Delsarte–Yudin bounds for 98 particles on the sphere S² with the long-range repulsion −r

N = 98 classical particles lie on the unit sphere in ℝ³, and r is the chord between two. The energy E sums −r over all 4753 pairs, and E₀ is its minimum.

Bounds are rounded outwards (lower ones down, upper ones up). Gaps come from the printed bounds, and shares of the gap are rounded so that they add up.

With t = x·y = 1 − r²/2, a pair has f(t) = −(2 − 2t)^(1/2). The zonal polynomials of S² are P₁ = t, P₂ = (3t² − 1)/2, P₃ = (5t³ − 3t)/2, P₄ = (35t⁴ − 30t² + 3)/8, P₅ = (63t⁵ − 70t³ + 15t)/8, P₆ = (231t⁶ − 315t⁴ + 105t² − 5)/16, … By the addition theorem, each structure factor S_k = 1 + (1/49) Σ_pairs P_k(t) is a sum of squares. For h = Σ c_k P_k,
E = 4802 c₀ − 49 h(1) + Σ_pairs (f − h) + 49 Σ_(k≥1) c_k S_k,
so E₀ ≥ 4802 c₀ − 49 h(1) if h ≤ f and c₁, c₂, … ≥ 0.

Where should h touch f? The uniform moments are ⟨t^j⟩ = 0, 1/3, 0, 1/5, 0, 1/7, 0, 1/9, 0, … If S₁ to S_m vanished, a particle's 97 partners would have Σ t^j = 98⟨t^j⟩ − 1 = −1, 95/3, −1, 93/5, −1, 13, −1, 89/9, −1, … up to j = m. Rule m, the Gauss or Radau quadrature for these sums, puts w partners at each root t of a polynomial. As f's derivatives are nonnegative, its Hermite interpolant there is an h ≤ f. Each has c_k ≥ 0, and proves E₀ ≥ 49 Σ w f. The last column is the rule's own 1 + Σ w P_(m+1)(t), which no real configuration can make negative. The table skips some m, and its entries are calculated from the unrounded t and w.
m | polynomial | t (w) | f(t) | lower bound | S_(m+1)
1 | 97t + 1 | −0.010 (97) | −1.421 | −6757 | −47
2 | (t + 1)(72t − 23) | −1 (24.24), 0.319 (72.76) | −2.000, −1.167 | −6536 | −52
3 | 141t² + 3t − 46 | −0.582 (48.47), 0.561 (48.53) | −1.779, −0.9374 | −6453.8 | −36
4 | (t + 1)(115t² − 43t − 23) | −1 (10.77), −0.298 (49.67), 0.672 (36.56) | −2.000, −1.611, −0.8103 | −6428.1 | −38
5 | 445t³ + 15t² − 261t − 3 | −0.777 (26.91), −0.011 (43.06), 0.755 (27.03) | −1.885, −1.422, −0.7000 | −6414.1 | −30
7 | 1435t⁴ + 70t³ − 1200t² − 30t + 117 | −0.863 (16.83), −0.348 (31.55), 0.323 (31.57), 0.839 (17.05) | −1.930, −1.642, −1.163, −0.5669 | −6403.93 | −25
12 | (t + 1)(858t⁶ − 297t⁵ − 990t⁴ + 270t³ + 270t² − 45t − 10) | −1 (1.96), −0.857 (11.49), −0.548 (18.3), −0.135 (21.49), 0.300 (20.44), 0.672 (15.44), 0.913 (7.89) | −2.000, −1.927, −1.759, −1.507, −1.183, −0.8094, −0.4179 | −6399.062 | −19
16 | degree 9 | −1 (1.14), −0.916 (6.84), …, 0.504 (13.95), 0.756 (10.48), 0.926 (6.07) | −2.000, −1.957, …, −0.9957, −0.6991, −0.3856 | −6398.7157 | −6.6
17 | degree 9 | −0.972 (3.52), −0.855 (7.89), …, 0.518 (13.3), 0.760 (10.17), 0.926 (6.01) | −1.986, −1.926, …, −0.9819, −0.6935, −0.3846 | −6398.7096 | 2.3
At m = 18, the rule has a root outside (−1, 1). Rule 17 has S₁₉ = 20, S₂₀ = −1.2, S₂₁ = −8.1, S₂₂ = 1.8, S₂₃ = −1.6.

For an explicit h of degree 5, round the nodes to −0.8, −0.8, 0, 0, 0.8, 0.8 (doubled where h is tangent). Calculated unrounded and shown to 4 decimals, f's divided differences are
order 0: −1.8974, −1.8974, −1.4142, −1.4142, −0.6325, −0.6325
order 1: 0.527, 0.6039, 0.7071, 0.9772, 1.5811
order 2: 0.0961, 0.129, 0.3376, 0.7549
order 3: 0.041, 0.1304, 0.5216
order 4: 0.0559, 0.2445
order 5: 0.1179
h = −1.8974 + 0.527(t + 0.8) + 0.0961(t + 0.8)² + 0.041(t + 0.8)²t + 0.0559(t + 0.8)²t² + 0.1179(t + 0.8)²t²(t − 0.8)
= −1.4142 + 0.7071t + 0.1372t² + 0.0549t³ + 0.1502t⁴ + 0.1179t⁵
= −1.3385 + 0.7906 P₁ + 0.1773 P₂ + 0.0744 P₃ + 0.0343 P₄ + 0.015 P₅.
Here f − h = (t + 0.8)²t²(t − 0.8)² f⁽⁶⁾(ξ)/720 ≥ 0, h(1) = −0.2469 and E₀ ≥ −6416.

Rule 17 violates S₂₀ ≥ 0. Linear programs go further, with h ≤ f proved in interval arithmetic.
degree | k > 17 held at S_k ≈ 0 | nearest shells t (w) with w ≥ 0.01, uncertified | lower bound | next S_k ≤ −0.002 (k ≤ 44) | seconds
20 | 20 | 0.518 (13.29), 0.76 (10.17), 0.926 (6.01) | −6398.7095 | S₂₁ = −9.2 | 0.1
21 | 20, 21 | 0.522 (13.06), 0.76 (10.1), 0.926 (6) | −6398.7087 | S₂₂ = −6.1 | 0.07
22 | 20, 21, 22 | 0.525 (12.79), 0.761 (10.04), 0.926 (5.99) | −6398.7081 | S₂₃ = −11 | 0.1
23 | 20, 21, 22, 23 | 0.535 (11.82), 0.762 (9.9), 0.926 (5.97) | −6398.7070 | S₂₄ = −9.8 | 0.1
44 | 20, 21, 22, 23, 24, 25, 26, 27, 28, 29, 30, 31, 34, 35, 36, 39, 40, 41, 42, 43, 44 | 0.719 (5.53), 0.787 (5.47), 0.927 (5.85) | −6398.7010 | – | 0.2

The best of 1000 numerical descents has, numerically, the point group C2, 49 kinds of site and the Delaunay coordinations 5 (×12), 6 (×86), with t from −1 to 0.937. Its verified energy gives −6398.7010 ≤ E₀ ≤ −6398.6801. Random positions average −6337.33, so the correlation energy (the amount that the upper bound saves) is 61.35. Relative to the correlation energy, the gap is 584% at degree 1, 224% at 2, 90% at 3, 48% at 4, 25% at 5, 8.6% at 7, 0.62% at 12, 0.058% at 16, 0.048% at 17, 0.048% at 20, 0.047% at 21, 0.046% at 22, 0.044% at 23 and 0.034% at 44.

Of the remaining gap of 0.0209, Σ (f − h) supplies 34.8% (all shares are uncertified, and from unrounded values). Here the trial's pairs are assigned to the relaxed optimum's nearest shell in t, for the first 7 of 20:
r | partners, relaxed | partners, trial | share of gap
0.382 | 5.85 | 5.88 | 31.6%
0.653 | 5.47 | 5.49 | 2.7%
0.750 | 5.53 | 5.71 | 0.3%
0.973 | 9.85 | 9.84 | 0.2%
1.090 | 4.99 | 5.37 | under 0.1%
1.239 | 5.17 | 4.18 | under 0.1%
1.282 | 7.62 | 8.45 | under 0.1%
The S_k supply 65.2%, with 26.6% from those that the next table leaves out. Forbidding P_k at degree 44 adds the last column to the relative gap. A 0 means zero within the solvers' tolerance.
k | c_k | relaxed S_k | trial S_k | share of gap | loss
1 | 0.799 | 0 | 0 | 0% | 3600%
2 | 0.188 | 0 | 3.1×10⁻⁸ | under 0.1% | 471%
13 | 0.00106 | 0 | 0.024 | 6.1% | 0.47%
14 | 0.000591 | 0 | 0.091 | 12.6% | 0.25%
15 | 0.000293 | 0 | 0.059 | 4.1% | 0.12%
16 | 0.000119 | 0 | 0.18 | 5.0% | 0.036%
17 | 3.18×10⁻⁵ | 0 | 0.99 | 7.4% | 0.0056%
18 | 0 | 10 | 10 | 0% | 0
19 | 0 | 5.6 | 2.0 | 0% | 0
20 | 1.44×10⁻⁵ | 0 | 1.0 | 3.4% | 0.0040%

No slack term can exceed the gap, so a ground state has every r ≥ 0.15 (by interval bounds on the last f − h; the trial's least is 0.354) and S₁ ≤ 0.0209/(49c₁) ≤ 0.00054, or |Σx| ≤ 0.24.